Cutting a 12-site piece of the triangular lattice into fragments: lower bounds in the attractive Hubbard model

The sites, with one orbital each, lie on a triangular grid:

 1   2   3
   4       5   6
     7   8   9  10
          11  12

The 19 nearest-neighbour bonds are 1–2–3, 5–6, 7–8–9–10, 11–12, 1–4, 2–4, 3–5, 4–7, 5–8, 5–9, 6–9, 6–10, 8–11, 9–11, 9–12 and 10–12. The Hamiltonian is H = −t Σ hᵢⱼ + U Σ nᵢ↑nᵢ↓, where hᵢⱼ = Σσ (c†ᵢσ cⱼσ + h.c.) hops along a bond. Here t = 1 and U = −2, so energies are in units of t.

We bound E₀, the lowest energy of this finite lattice model with 13 electrons, using interacting pieces of at most four sites.

Bounds are rounded outwards (lower ones down, upper ones up, after a tiny safety margin that can shift even round values). Gaps and percentages come from the printed numbers.

From above, the best determinant found gives −24.529 and a Lanczos vector of spin 1/2 over 731,808 determinants gives E₀ ≤ −25.075, with a hopping energy of −16.5. For a lower bound, put xᵢ = nᵢ − 1 and qᵢ = xᵢ²/2. Since Σxᵢ = 1, the on-site terms equal −2Σqᵢ − 1, and any multiple μ(Σxᵢ − 1) can be subtracted. If H is cut into pieces, E₀ is at least the sum of their lowest eigenvalues, each taken over all electron numbers N and spins S (Anderson's bound).

Start with the bonds. Each term is shared equally among those of the 19 pieces that contain it. Here μ = 1.8, which leaves a constant of 0.8. Like pieces share a row.

piece | how many | N, S | energy ≥
−h₁₂ − q₁ − (2/3)q₂ − 0.9x₁ − 0.6x₂ | 4 | 2, 0 | −2.493
−h₂₄ − (2/3)(q₂ + q₄) − 0.6(x₂ + x₄) | 4 | 2, 0 | −2.361
−h₃₅ − q₃ − 0.5q₅ − 0.9x₃ − 0.45x₅ | 2 | 2, 0 | −2.480
−h₅₆ − 0.5q₅ − (2/3)q₆ − 0.45x₅ − 0.6x₆ | 2 | 2, 0 | −2.321
−h₅₈ − 0.5(q₅ + q₈) − 0.45(x₅ + x₈) | 1 | 2, 0 | −2.266
−h₅₉ − 0.5q₅ − (1/3)q₉ − 0.45x₅ − 0.3x₉ | 2 | 2, 0 | −2.227
−h₆₉ − (2/3)q₆ − (1/3)q₉ − 0.6x₆ − 0.3x₉ | 4 | 2, 0 | −2.294

So E₀ ≥ 0.8 − 4×2.493 − 4×2.361 − 2×2.480 − 2×2.321 − 2.266 − 2×2.227 − 4×2.294 = −44.114. The pieces' ground states disagree: ⟨q₅⟩ is 0.278 in {5, 9} but 0.311 in {3, 5} (the symmetry-averaged trial state has 0.294). Moving a little of a term to the piece where it contributes the higher energy raises the sum.

The next table tunes the shares, then adds a free-electron piece that spans the whole graph (its minimum is −Σ|one-electron levels|), and then lets overlapping pieces trade terms Sᵢ·Sⱼ, xᵢxⱼ and longer hops that cancel in the sum. Each entry has its own tuned μ.

pieces | how many | sites in each | equal | tuned | free piece | trades | gap/hopping energy | seconds
bonds | 19 | 2 | −44.01 | −43.61 | −29.12 | −29.12 | 25% | 1.7
connected triples | 34 | 3 | −35.01 | −30.64 | −27.98 | −27.75 | 16% | 5.1
connected sets of four | 56 | 4 | −33.35 | −27.97 | −27.22 | −26.76 | 10% | 26

For the connected sets of four, the three steps remove 65%, 9% and 6% of the equal shares' gap.

Here is a whole certificate on the bonds, with the shares from the column “free piece” rounded. Here μ = 1. Four pieces are left with no terms. Pieces that come out identical are added into one. Copies are images under the symmetry (2↔4, 3↔7, 5↔8, 6↔11, 10↔12). A piece's slack is its mean in the symmetry-averaged trial state less its bound.

piece | copies | N, S | energy ≥ | slack
−0.1h₁₂ − q₁ | 2 | 2, 0 | −0.571 | 0.144
−0.4h₂₃ − 2(q₂ + q₃) − 0.1x₂ − 0.2x₃ | 2 | 2, 0 | −2.310 | 0.467
−0.2h₃₅ − 2q₅ − 0.1(x₃ + x₅) | 2 | 4, 0 | −1.201 | 0.391
−0.2q₆ | 2 | 0, 0 or 2, 0 | −0.101 | 0.040
−0.1h₆₉ − 0.9q₉ | 2 | 2, 0 | −0.527 | 0.163
−0.1h₆,₁₀ − 1.8q₆ | 2 | 2, 0 | −0.943 | 0.315
−0.2q₉ | 1 | 0, 0 or 2, 0 | −0.101 | 0.038
−0.3h₁₀,₁₂ − 2(q₁₀ + q₁₂) − 0.1(x₁₀ + x₁₂) | 1 | 4, 0 | −2.201 | 0.571
−0.9(h₁₂ + h₁₄ + h₆₉ + h₆,₁₀ + h₉,₁₁ + h₁₁,₁₂) − 0.6(h₂₃ + h₄₇) − (h₂₄ + h₅₆ + h₅₈ + h₅₉ + h₈₉ + h₈,₁₁ + h₉,₁₀ + h₉,₁₂) − 0.8(h₃₅ + h₇₈) − 0.7h₁₀,₁₂ − (x₁ + x₆ + x₉ + x₁₁) − 0.9(x₂ + x₄ + x₅ + x₈ + x₁₀ + x₁₂) − 0.7(x₃ + x₇) | 1 | free | −15.838 | 0.723

So E₀ ≥ −2×0.571 − 2×2.310 − 2×1.201 − 2×0.101 − 2×0.527 − 2×0.943 − 0.101 − 2.201 − 15.838 = −29.446. The slacks of all copies add up to 4.372, which is this certificate's gap up to rounding, and 21% of that lies in the piece on {2, 3} and its image. The best entry in the table of all the cuts gives −26.76 ≤ E₀ ≤ −25.075.